Intermediate Hamiltonians for the Buckingham polarization potential

In the continuum in three dimensions, H = −∇² + V(r) (ħ = 1, mass ½), with V(r) = −300/(1 + r²)². Bound the lowest level E with ℓ = 2 and with ℓ = 3, by splitting off a solvable Coulomb Hamiltonian H₀ and projecting the rest on N functions. Errors, in brackets, are relative to the binding energy.

Bounds are rounded outwards (lower ones down, upper ones up), and the Sturmians' κ and Z in the safe direction. Errors come from the printed numbers.

Write H = H₀ + W with W > 0. By Cauchy–Schwarz, W ≥ Σ|i⟩(B⁻¹)ᵢⱼ⟨j| for any N functions, where Bᵢⱼ = ⟨i|1/W|j⟩. Bazley takes H₀'s lowest eigenstates, so the levels are bounded below by those of an N×N matrix, but capped at the first level of H₀ that is left out. Ritz's upper bound uses ⟨i|W|j⟩ in place of B⁻¹. Integrals and eigenvalues are enclosed in interval arithmetic, and errors are measured from the middle of a validated node count's interval. The tables give that matrix's lowest eigenvalue, the cap, and the resulting bounds.

For ℓ = 2, −151.983862 < E < −151.983861, and the next level is between −93.31 and −93.30. The base potential −103/r leaves W = 103/r − 300/(1 + r²)². H₀'s levels begin −10609/36, −10609/64 and −106.09, and its first two reduced radial functions are r³e^(−103r/6) and (1 − 103r/24)r³e^(−103r/8). In the first, ⟨1/W⟩ ≈ 0.00601062, whose inverse 166.372 replaces ⟨W⟩ ≈ 315.040. For N = 2, with normalized functions, B ≈ [[0.00601062, −0.00711421], [−0.00711421, 0.0434110]] and B⁻¹ ≈ [[206.409, 33.8264], [33.8264, 28.5791]].
N | matrix's lowest | cap | lower | Ritz | lower, next level
1 | −128.3 | −10609/64 | −166 (9.2%) | 21 (114%) | −165.8 (78%)
2 | −154.47 | −106.09 | −154.5 (1.7%) | −150.4 (1.0%) | −106.1 (14%)
3 | −154.06 | −10609/144 | −154.1 (1.4%) | −151.06 (0.61%) | −95.4 (2.2%)
4 | −153.55 | −10609/196 | −153.6 (1.1%) | −151.40 (0.38%) | −94.6 (1.4%)
6 | −153.07 | −10609/324 | −153.1 (0.73%) | −151.64 (0.23%) | −94.5 (1.3%)
The cap sets the lower bound on E at N = 1.

The deeper base −200/r, tuned for N = 6, has the levels −10000/9, −625 and −400. In its lowest state, ⟨1/W⟩ ≈ 0.000637949, whose inverse 1567.52 replaces ⟨W⟩ ≈ 1929.56. For N = 2, with normalized functions, B ≈ [[0.0006379489, −0.0002603229], [−0.0002603229, 0.001547617]] and B⁻¹ ≈ [[1683.05, 283.104], [283.104, 693.775]].
N | matrix's lowest | cap | lower | Ritz | lower, next level
1 | 456.4 | −625 | −625 (311%) | 819 (639%) | −625 (570%)
2 | −58.4 | −400 | −400 (163%) | −5 (97%) | −400 (329%)
3 | −144.20 | −2500/9 | −278 (83%) | −136 (11%) | −278 (198%)
4 | −151.98269 | −10000/49 | −205 (35%) | −151.9798 (0.0027%) | −205 (120%)
6 | −151.9839049 | −10000/81 | −151.983905 (0.000029%) | −151.983801 (0.000040%) | −123.5 (32%)
The cap sets the lower bound on E at N = 1, 2, 3 and 4.

Bound Coulomb states are not complete, but the Sturmians Sₙ, which are r³ e^(−κr) times Laguerre polynomials orthonormal in the weight 1/r, are. With a base −Z/r, they make H₀ + κ² diagonal, with entries 2κ(n + 3) − Z for n = 0, 1, …. Projecting W on Sₙ/r then proves E ≥ −κ² if that diagonal plus B⁻¹ is positive, and no omitted entry is negative. Any Z ≥ 98 keeps W positive, and Z is taken about as large as the omitted entries allow. The Ritz column uses its own κ, at which −κ² is its result. For N = 1, κ = 12.88 and Z = 103 give the entries −25.72 and 0.04, and B⁻¹ ≈ 32.1770 lifts the first to 6.5. For N = 2, κ = 12.34 and Z = 123 give the entries −48.96, −24.28 and 0.4. Then B ≈ [[0.0181420, −0.00627626], [−0.00627626, 0.0238900]], and the sum [[11.6713, 15.9287], [15.9287, 21.7632]] has determinant 0.28.
N | κ | Z | lower | Sturmian Ritz | time
1 | 12.88 | 103 | −166 (9.2%) | −121 (20%) | 0.2 s
2 | 12.34 | 123 | −152.28 (0.19%) | −149.3 (1.8%) | 0.4 s
3 | 12.3295 | 147 | −152.017 (0.022%) | −151.68 (0.20%) | 0.7 s
4 | 12.32838 | 172 | −151.9890 (0.0034%) | −151.915 (0.045%) | 1.1 s
6 | 12.3281794 | 221 | −151.98401 (0.000098%) | −151.98296 (0.00059%) | 1.7 s
From below, these Sturmians don't beat the best result with six bound states.

For ℓ = 3, −116.712259 < E < −116.712258, and the next level is between −66.67 and −66.66. With the base −103/r, H₀'s levels begin −10609/64, −106.09 and −10609/144, and its first two reduced radial functions are r⁴e^(−103r/8) and (1 − 103r/40)r⁴e^(−103r/10). In the first, ⟨1/W⟩ ≈ 0.0267330, whose inverse 37.4070 replaces ⟨W⟩ ≈ 94.8994. For N = 2, with normalized functions, B ≈ [[0.02673296, −0.02220180], [−0.02220180, 0.06409860]] and B⁻¹ ≈ [[52.5129, 18.1889], [18.1889, 21.9010]].
N | matrix's lowest | cap | lower | Ritz | lower, next level
1 | −128.4 | −106.09 | −129 (11%) | −70 (40%) | −106.1 (59%)
2 | −122.002 | −10609/144 | −122.1 (4.6%) | −114.1 (2.2%) | −75.5 (13%)
3 | −118.97 | −10609/196 | −119.0 (2.0%) | −115.93 (0.67%) | −75.3 (13%)
4 | −117.90 | −10609/256 | −117.9 (1.0%) | −116.36 (0.30%) | −74.0 (11%)
6 | −117.244 | −26.5225 | −117.25 (0.46%) | −116.58 (0.11%) | −71.9 (7.9%)

The deeper base −170/r, tuned for N = 6, has the levels −7225/16, −289 and −7225/36. In its lowest state, ⟨1/W⟩ ≈ 0.001991226, whose inverse 502.203 replaces ⟨W⟩ ≈ 630.123. For N = 2, with normalized functions, B ≈ [[0.001991226, −0.0009017052], [−0.0009017052, 0.004544665]] and B⁻¹ ≈ [[551.779, 109.478], [109.478, 241.760]].
N | matrix's lowest | cap | lower | Ritz | lower, next level
1 | 50.6 | −289 | −289 (148%) | 179 (253%) | −289 (334%)
2 | −105.5 | −7225/36 | −201 (72%) | −90 (23%) | −201 (202%)
3 | −116.70833 | −7225/49 | −148 (27%) | −116.695 (0.015%) | −147.5 (121%)
4 | −116.712669 | −7225/64 | −116.71267 (0.00035%) | −116.7110 (0.0011%) | −112.9 (69%)
6 | −116.712634 | −72.25 | −116.71264 (0.00033%) | −116.71150 (0.00065%) | −72.3 (8.5%)
The cap sets the lower bound on E at N = 1, 2 and 3.

With Sturmians, the entries are 2κ(n + 4) − Z. For N = 1, κ = 10.861 and Z = 108 give the entries −21.112 and 0.61, and B⁻¹ ≈ 21.1176 lifts the first to 0.0056. For N = 2, κ = 10.814 and Z = 129 give the entries −42.488, −20.86 and 0.768. Then B ≈ [[0.02233622, −0.005461701], [−0.005461701, 0.02301893]], and the sum [[5.03979, 11.2769], [11.2769, 25.2582]] has determinant 0.13.
N | κ | Z | lower | Sturmian Ritz | time
1 | 10.861 | 108 | −118.0 (1.1%) | −105 (10%) | 0.2 s
2 | 10.814 | 129 | −116.95 (0.20%) | −116.10 (0.52%) | 0.4 s
3 | 10.8045 | 151 | −116.738 (0.022%) | −116.27 (0.38%) | 0.7 s
4 | 10.80352 | 172 | −116.7161 (0.0033%) | −116.644 (0.058%) | 1.0 s
6 | 10.8033513 | 216 | −116.71240 (0.00012%) | −116.7061 (0.0053%) | 1.8 s
From below, six Sturmians beat the best result with six bound states.